Handy–Bessis bounds for the potential 0.2x² − 8x on −2 < x < 2

A particle is held in −2 < x < 2 by hard walls, where ψ = 0. It has H = p² + V, with V = 0.2x² − 8x and ħ = 2m = 1. Bound the lowest level, E₀.

Bounds, including derived ones, are rounded outwards (lower ones down, upper ones up). Widths and widening factors come from the printed numbers.

The lowest state has no node, so μₜ = ∫xᵗψ dx are the moments of a positive measure. For a test function h, (H − E)h = R with
  R = −h″ + (0.2x² − 8x − E)h.
At E = E₀, ∫Rψ dx = −σ₋h(−2) − σ₊h(2), where σ₋ = |ψ′| at x = −2 and σ₊ = |ψ′| at x = 2. Taking h = xᵗ gives
  0.2μₜ₊₂ − 8μₜ₊₁ − Eμₜ − t(t − 1)μₜ₋₂ + σ₋·(−2)ᵗ + σ₊·2ᵗ = 0
With μ₀ = 1, in terms of E, μ₁, μ₂ and μ₃,
  σ₊ = 0.5E + 4μ₁ + 0.25Eμ₁ + 1.9μ₂ − 0.05μ₃
  σ₋ = 0.5E + 4μ₁ − 0.25Eμ₁ − 2.1μ₂ + 0.05μ₃
  μ₄ = 10 − 20E − 160μ₁ + 4μ₂ + 5Eμ₂ + 40μ₃
  μ₅ = 400 − 800E − 6370μ₁ − 20Eμ₁ + 200Eμ₂ + 1604μ₃ + 5Eμ₃

Their Hankel matrix must be positive, also when weighted by 4 − x². For instance,
  μ₂μ₄ − μ₃² = 10μ₂ − 20Eμ₂ − 160μ₁μ₂ + 4μ₂² + 5Eμ₂² + 40μ₂μ₃ − μ₃² ≥ 0
Where that fails, some h has R > 0 and is not negative at a wall, which the integral above forbids at E₀. At E = −7.7,
  h = −x⁴ − 10x³ + 20x² + 5x + 6.1
  h″ = −12x² − 60x + 40
  R = −0.2x⁶ + 6x⁵ + 76.3x⁴ − 236x³ + 127.22x² + 49.7x + 6.97
R is positive for −2 < x < 2, with minimum 0.70 at x ≈ 1.48. As h > 0 too, the local energy E + R/h exceeds E, and E₀ > −7.7 (Barta).
At E = −5.6,
  h = −x⁶ + 2x⁵ + 6x⁴ − 11x³ + x² − 6.6x + 1.26
  h″ = −30x⁴ + 40x³ + 72x² − 66x + 2
  R = −0.2x⁸ + 8.4x⁷ − 20.4x⁶ − 39x⁵ + 151.8x⁴ − 110.92x³ − 13.348x² + 18.96x + 5.056
R is positive for −2 < x < 2, with minimum 0.087 at x ≈ 0.920. Here h(−2) = 74.46 and h(2) = 0.06, and h changes sign at x ≈ 0.187 and just inside the wall. Kept only where h < 0, so that hR < 0, the test function is a trial state of energy below E, so E₀ < −5.6.
At E = −6.2,
  h = −x⁸ − 20x⁷ + 30x⁶ + 110x⁵ − 10x⁴ − 170x³ − 150x² − 228x − 47.8
  h″ = −56x⁶ − 840x⁵ + 900x⁴ + 2200x³ − 120x² − 1020x − 300
  R = −0.2x¹⁰ + 4x⁹ + 159.8x⁸ − 342x⁷ − 640x⁶ + 1568x⁵ + 368x⁴ − 2099.6x³ + 1004.44x² − 11.2x + 3.64
R is positive for −2 < x < 2, with minimum 1.9 at x ≈ 1.66. Here h(−2) = 1712.2 and h(2) = 0.2, and h changes sign at x ≈ −0.237 and just inside the wall, so E₀ < −6.2.
The table has the best bounds found as more moments are used, each with an exactly checked h. Diagonalization guides the search for E. The interval's width is relative to the first excitation energy, E₁ − E₀ ≈ 6.84.

moments up to | matrix size | E₀ | width | seconds
x² | 2 | ≥ −15.3 | — | 0.02
x⁴ | 3 | ≥ −11.3 | — | 0.02
x⁶ | 4 | [−7.3, 4.5] | 1.7 | 0.04
x⁸ | 5 | [−6.57, −5.83] | 0.11 | 0.03
x¹⁰ | 6 | [−6.47, −6.23] | 0.035 | 0.04
x¹² | 7 | [−6.335, −6.320] | 0.0022 | 0.04
x¹⁴ | 8 | [−6.3313, −6.3254] | 8.6×10⁻⁴ | 0.05
x¹⁶ | 9 | [−6.32847, −6.32825] | 3.2×10⁻⁵ | 0.06
x²⁰ | 11 | [−6.3283437, −6.3283399] | 5.6×10⁻⁷ | 0.1
x²⁴ | 13 | [−6.32834196, −6.32834193] | 4.4×10⁻⁹ | 0.1

With moments up to x¹⁰: leaving out the matrix weighted by 4 − x² widens the interval to [−7.3, −3.9], by a factor of 14. Leaving out the sign of σ₋ and σ₊ widens the interval to [−6.47, −6.20], by a factor of 1.13.

E₀ is concave in the coefficient of x² in V, with slope ⟨x²⟩. The same method gives E₀ ≥ −6.4234641 at 0.14 and E₀ ≥ −6.2337813 at 0.26. The chords to E₀ ≤ −6.32834193 at 0.2 put ⟨x²⟩ in [1.5760, 1.5854], and diagonalization gives 1.5807.

Let E* be the lowest level for V = 0.2x² − 4x. With test functions h,
  R = −h″ + (0.2x² − 4x − E)h
  0.2μₜ₊₂ − 4μₜ₊₁ − Eμₜ − t(t − 1)μₜ₋₂ + σ₋·(−2)ᵗ + σ₊·2ᵗ = 0
  σ₊ = 0.5E + 2μ₁ + 0.25Eμ₁ + 0.9μ₂ − 0.05μ₃
  σ₋ = 0.5E + 2μ₁ − 0.25Eμ₁ − 1.1μ₂ + 0.05μ₃
  μ₄ = 10 − 20E − 80μ₁ + 4μ₂ + 5Eμ₂ + 20μ₃
At E = −2.06,
  h = x⁶ − 2x⁵ − 3x⁴ − 3.4x³ + 11x² + 10.2x + 10.85
  h″ = 30x⁴ − 40x³ − 36x² − 20.4x + 22
  R = 0.2x⁸ − 4.4x⁷ + 9.46x⁶ + 7.2x⁵ − 20.38x⁴ − 8.964x³ + 20.03x² − 1.988x + 0.351
R is positive for −2 < x < 2, with minimum 0.13 at x ≈ 1.29. Also h > 0, so E* > −2.06.
At E = −1.66,
  h = −x⁶ + x⁵ + 7x⁴ − x³ − 8x² − 17x − 5.8
  h″ = −30x⁴ + 20x³ + 84x² − 6x − 16
  R = −0.2x⁸ + 4.2x⁷ − 4.26x⁶ − 26.54x⁵ + 44.02x⁴ + 6.94x³ − 30.44x² + 0.98x + 6.372
R is positive for −2 < x < 2, with minimum 0.29 at x ≈ 0.790. Here h(−2) = 20.2 and h(2) = 0.2, and h changes sign at x ≈ −0.404 and just inside the wall, so E* < −1.66.
Moments up to x²⁴ put E* in [−1.86722938, −1.86722937], and E* − E₀ in [4.46111255, 4.46111259].